Confining the equilibrium size of ¹A₁ in two electrons on charges 3/4, 1/2 and 1/2 (equilateral triangle)

Two electrons move in the continuum around fixed point charges: X(1), X(2) and X(3) form an equilateral triangle of side R. In atomic units Ĥ = h₁ + h₂ + 1/r₁₂ + C/R, with h = −∇²/2 − (3/4)/r_X(1) − (1/2)/r_X(2) − (1/2)/r_X(3). Here C/R is the centres' exact repulsion, so C is (1/4)/1 + 2·(3/8)/1 = 1. The point group is C2v, with X(1) at (0, 0, 0.49)R, X(2) at (0, 0.50, −0.37)R and X(3) at (0, −0.50, −0.37)R. E(R) is the lowest level in ¹A₁ (totally symmetric). Where is its minimum, with the shape held fixed?

Bounds are rounded outwards (lower ones down, upper ones up), and each chord's constant term comes from its rounded slope. Gaps and percentages come from the printed numbers, and the gaps are rounded up.

At each size, h is replaced by certified lower bounds on its levels, and 1/r₁₂ by the smaller (Q r₁₂ Q)⁻¹ on a set Q of orbital pairs. That is Bazley's lower bound on E, and it also gives a ρ below the next level. A normalized ψ of K correlated Gaussians gives the upper bound λ, with residual r = (Ĥ − λ)ψ. For a shift c that makes Ĥ + c positive, (Ĥ − E)(Ĥ − ρ)/(Ĥ + c) ≥ 0. This weighted form of Temple's inequality puts E within the gap μ(ρ + c)/(ρ − λ) of λ, for a certified μ ≥ ⟨r|(Ĥ + c)⁻¹|r⟩, rounded up far enough to cover the rounding of λ. An uncertified scan with a small basis locates the well and guides the choice of sizes. At R = 1.77, where ρ = −0.420 and c = 2.106:

K | λ | weighted gap
8 | −0.6393 | 0.00679·1.686/0.2193 ≤ 0.0523
16 | −0.6417 | 0.00146·1.686/0.2217 ≤ 0.0112
32 | −0.64227 | 0.000235·1.686/0.22227 ≤ 0.00179
64 | −0.642357 | 2.31×10⁻⁵·1.686/0.222357 ≤ 0.000176
128 | −0.6423653 | 2.90×10⁻⁶·1.686/0.2223653 ≤ 0.0000220
256 | −0.64236622 | 3.32×10⁻⁷·1.686/0.22236622 ≤ 0.00000252

The well's lowest upper bound is U = −0.64236622, at R = 1.77. Other sizes, each with its own c, can do with fewer Gaussians where they lie well above that:

R | Bazley | ρ | K | λ | weighted gap | best lower bound L | seconds
1 | −0.5421 | −0.223 | 16 | −0.52442 | 0.00114·2.557/0.30142 ≤ 0.00968 | −0.53410 | 5.8
1.52 | −0.6509 | −0.394 | 64 | −0.635671 | 2.06×10⁻⁵·1.819/0.241671 ≤ 0.000156 | −0.635827 | 9.1
1.7 | −0.6557 | −0.414 | 128 | −0.6419139 | 2.96×10⁻⁶·1.708/0.2279139 ≤ 0.0000222 | −0.6419361 | 19
1.75 | −0.6555 | −0.419 | 256 | −0.64232793 | 3.93×10⁻⁷·1.68/0.22332793 ≤ 0.00000296 | −0.64233089 | 59
1.764 | −0.6554 | −0.420 | 256 | −0.64236193 | 3.33×10⁻⁷·1.684/0.22236193 ≤ 0.00000253 | −0.64236446 | 66
1.77 | −0.6553 | −0.420 | 256 | −0.64236622 | 3.32×10⁻⁷·1.686/0.22236622 ≤ 0.00000252 | −0.64236874 | 62
1.779 | −0.6553 | −0.420 | 256 | −0.64236141 | 3.20×10⁻⁷·1.668/0.22236141 ≤ 0.00000241 | −0.64236382 | 59
1.795 | −0.6551 | −0.422 | 256 | −0.64232041 | 3.28×10⁻⁷·1.671/0.22032041 ≤ 0.00000249 | −0.64232290 | 54
1.86 | −0.6541 | −0.427 | 128 | −0.6417590 | 2.56×10⁻⁶·1.626/0.2147590 ≤ 0.0000194 | −0.6417784 | 20
2.1 | −0.6473 | −0.437 | 64 | −0.635523 | 2.67×10⁻⁵·1.537/0.198523 ≤ 0.000207 | −0.635730 | 9.6
3.2 | −0.5861 | −0.432 | 16 | −0.5789 | 0.00184·1.346/0.1469 ≤ 0.0169 | −0.5861 | 5.3
7 | −0.4637 | −0.409 | 8 | −0.4599 | 0.00427·1.319/0.0509 ≤ 0.1107 | −0.4637 | 5.7
15 | −0.4256 | −0.374 | 8 | −0.4224 | 0.00262·1.43/0.0484 ≤ 0.0775 | −0.4256 | 14
32 | −0.4167 | −0.358 | 8 | −0.4127 | 0.00250·1.481/0.0547 ≤ 0.0677 | −0.4167 | 4.9

Scaling lengths by R turns R²Ĥ into a kinetic energy plus R times a fixed potential, so R²E is concave and lies above its chords. Between sizes a and b, R²(E − U) is therefore at least its own chord less |U|(R − a)(b − R). Give each size with L > U the reach w = R√((L − U)/|U|), rounded down. By Cauchy–Schwarz, E stays above U between two sizes whose reaches add up to more than the step between them:

R | L − U | w | w + next w, against the step
1 | 0.10826622 | 0.41 | 0.563 > 0.52
1.52 | 0.00653922 | 0.153 | 0.1969 > 0.18
1.7 | 0.00043012 | 0.0439 | 0.0568 > 0.05
1.75 | 0.00003533 | 0.0129 | 0.01581 > 0.014
1.764 | 0.00000176 | 0.00291 | —
1.77 | −0.00000252 | no reach | —
1.779 | 0.00000240 | 0.00343 | 0.01813 > 0.016
1.795 | 0.00004332 | 0.0147 | 0.0709 > 0.065
1.86 | 0.00058782 | 0.0562 | 0.2692 > 0.24
2.1 | 0.00663622 | 0.213 | 1.16 > 1.1
3.2 | 0.05626622 | 0.947 | 4.637 > 3.8
7 | 0.17866622 | 3.69 | 12.4 > 8
15 | 0.21676622 | 8.71 | 27.61 > 17
32 | 0.22566622 | 18.9 | —

For small R, uniting the centres and dropping the electrons' repulsion (1s², charge 7/4) gives E ≥ −3.0625 + 1/R, which is at least 0.27 up to R = 0.3. Its reach there is 0.357, and 0.767 > 0.7 joins it to R = 1. For large R, the lowest level of h is above −0.3126 at R = 32 and never falls on stretching (Lieb and Simon), so from there on E ≥ −0.6252 > U. Over all R, then, E is lowest between R = 1.764 and 1.779 (±0.42%). The chords there, rounded down to R²E ≥ 2.00958390 − 2.27235081R and 2.01964766 − 2.27803655R, keep E above −0.6423691 and −0.6423708, so that minimum is in [−0.6423708, −0.64236622]. The minimum is between 0.23611622 and 0.2361208 below separated centres with one 1s electron on a charge 3/4 and one 1s electron on a charge 1/2 (−9/32 − 1/8 = −0.40625), a depth known to ±0.00097%. Other ways of breaking up, or of changing shape, may lie lower. Bazley's bounds alone first exceed U at R = 1 and 3.2, going outwards.